Anisotropic intensity-dependent Rabi model with a Kerr term: which of two sectors lies lower

A doublet (σz = ±1, σ₊ = σ₋† = |↑⟩⟨↓|) couples to an untruncated oscillator a. In units of a's quantum,
H = a†a + σz + 0.5a†²a² + 0.3(a√(a†a)σ₊ + √(a†a)a†σ₋) + 0.1(√(a†a)a†σ₊ + a√(a†a)σ₋).
E₁ is the lowest energy among the states that H connects to |0,↓⟩ (no quanta), and E₂ the same for |0,↑⟩. Enclose E₂ − E₁.

Bounds are rounded outwards (lower ones down, upper ones up), and pivots are rounded down. Gaps come from the printed numbers.

First sector. a√(a†a)σ₊ annihilates |0,↓⟩, and √(a†a)a†σ₊ and √(a†a)a†σ₋ alternately generate |0,↓⟩, |1,↑⟩, |2,↓⟩, |3,↑⟩, |4,↓⟩, …. In this chain d(n) = ⟨n|H|n⟩ and β(n) = ⟨n−1|H|n⟩², counting sites from 0.
|2j,↓⟩: d(2j) = 2j − 1 + 0.5(2j)(2j−1) = 2j² + j − 1, β(2j) = 0.09(2j)².
|2j+1,↑⟩: d(2j+1) = (2j+1) + 1 + 0.5(2j+1)(2j) = 2j² + 3j + 2, β(2j+1) = 0.01(2j+1)².
Thus d = −1, 2, 2, 7, 9, 16, 20, 29, … and β = 0, 0.01, 0.36, 0.09, 1.44, 0.25, 3.24, 0.49, ….

Second sector. a√(a†a)σ₋ annihilates |0,↑⟩, and √(a†a)a†σ₋ and √(a†a)a†σ₊ alternately generate |0,↑⟩, |1,↓⟩, |2,↑⟩, |3,↓⟩, |4,↑⟩, ….
|2j,↑⟩: d(2j) = 2j + 1 + 0.5(2j)(2j−1) = 2j² + j + 1, β(2j) = 0.01(2j)².
|2j+1,↓⟩: d(2j+1) = (2j+1) − 1 + 0.5(2j+1)(2j) = 2j² + 3j, β(2j+1) = 0.09(2j+1)².
Thus d = 1, 0, 4, 5, 11, 14, 22, 27, … and β = 0, 0.09, 0.04, 0.81, 0.16, 2.25, 0.36, 4.41, ….

In the first sector, ψ = (20, −1) has Σψ² = 401 and Σdψ² = −400 + 2 = −398, and the links subtract 2(20√0.01) ≥ 4, so ⟨H⟩ ≤ (−398 − 4)/401 ≤ −1.002. For any weight q > 0, a link can lower the energy by at most qψ(n)² + (β/q)ψ(n−1)², by a completed square. So H ≥ diag R, with R(n) = d(n) − q(n) − β(n+1)/q(n+1) and q(0) = 0. In the second sector, q(2j) = 1.6(2j) and q(2j+1) = 1.6(2j+1) give
R(2j) = 2j² + j + 1 − 1.6(2j) − 0.05625(2j+1) = 2j² − 2.3125j + 0.94375,
R(2j+1) = 2j² + 3j − 1.6(2j+1) − 0.00625(2j+2) = 2j² − 0.2125j − 1.6125.
Beyond site 3, R(n) ≥ R(4) = 4.31875 ≥ x = −0.094, so there the pivots of H − x, eliminated inwards by p(n) = d(n) − x − β(n+1)/p(n+1), are at least q(n). From q(4) = 6.4, rounding down:
p(3): 5.094 − 0.16/6.4 → 5.069
p(2): 4.094 − 0.81/5.069 → 3.934
p(1): 0.094 − 0.04/3.934 → 0.083
p(0): 1.094 − 0.09/0.083 → 0.009
All are positive, so E₂ ≥ −0.094 > −1.002 ≥ E₁.

Conversely, for E₂, ψ = (5, −20, 1) has Σψ² = 426 and Σdψ² = 25 + 4 = 29, and the links subtract 2(100√0.09 + 20√0.04) ≥ 68, so ⟨H⟩ ≤ (29 − 68)/426 ≤ −0.091. For E₁, q(2j) = 1.25(2j) and q(2j+1) = 1.25(2j+1) give
R(2j) = 2j² + j − 1 − 1.25(2j) − 0.008(2j+1) = 2j² − 1.516j − 1.008,
R(2j+1) = 2j² + 3j + 2 − 1.25(2j+1) − 0.072(2j+2) = 2j² + 0.356j + 0.606.
Beyond site 3, R(n) ≥ R(4) = 3.96 ≥ x = −1.005, and from q(4) = 5:
p(3): 8.005 − 1.44/5 → 7.717
p(2): 3.005 − 0.09/7.717 → 2.993
p(1): 3.005 − 0.36/2.993 → 2.884
p(0): 0.005 − 0.01/2.884 → 0.001
Hence 0.908 ≤ E₂ − E₁ ≤ −0.091 + 1.005 = 0.914.

With more digits, and the two gaps' sum relative to the splitting of about 0.911:
last site kept | E₁ | E₂ | both gaps/splitting | decided | time
1 | [−1.00350, −1.00332] | [−0.095, −0.083] | 0.013 | yes | 6 ms
2 | [−1.0034691, −1.0034678] | [−0.09257, −0.09217] | 4.4e-4 | yes | 7 ms
3 | [−1.003468442, −1.003468420] | [−0.0925475, −0.0925455] | 2.2e-6 | yes | 8 ms
So 0.9109209 ≤ E₂ − E₁ ≤ 0.9109230 from the last row, against 1 without the coupling. The last row's upper states have ⟨a†a⟩ ≈ 0.00130 and ⟨σz⟩ ≈ −0.998, against ⟨a†a⟩ ≈ 0.933 and ⟨σz⟩ ≈ −0.855 (uncertified).

With the couplings scaled by λ:
λ | E₂ − E₁
0.25 | [0.993, 0.994]
0.5 | [0.976, 0.977]
0.75 | [0.948, 0.949]
1 | [0.910, 0.911]
1.25 | [0.866, 0.867]
1.5 | [0.815, 0.816]
2 | [0.699, 0.700]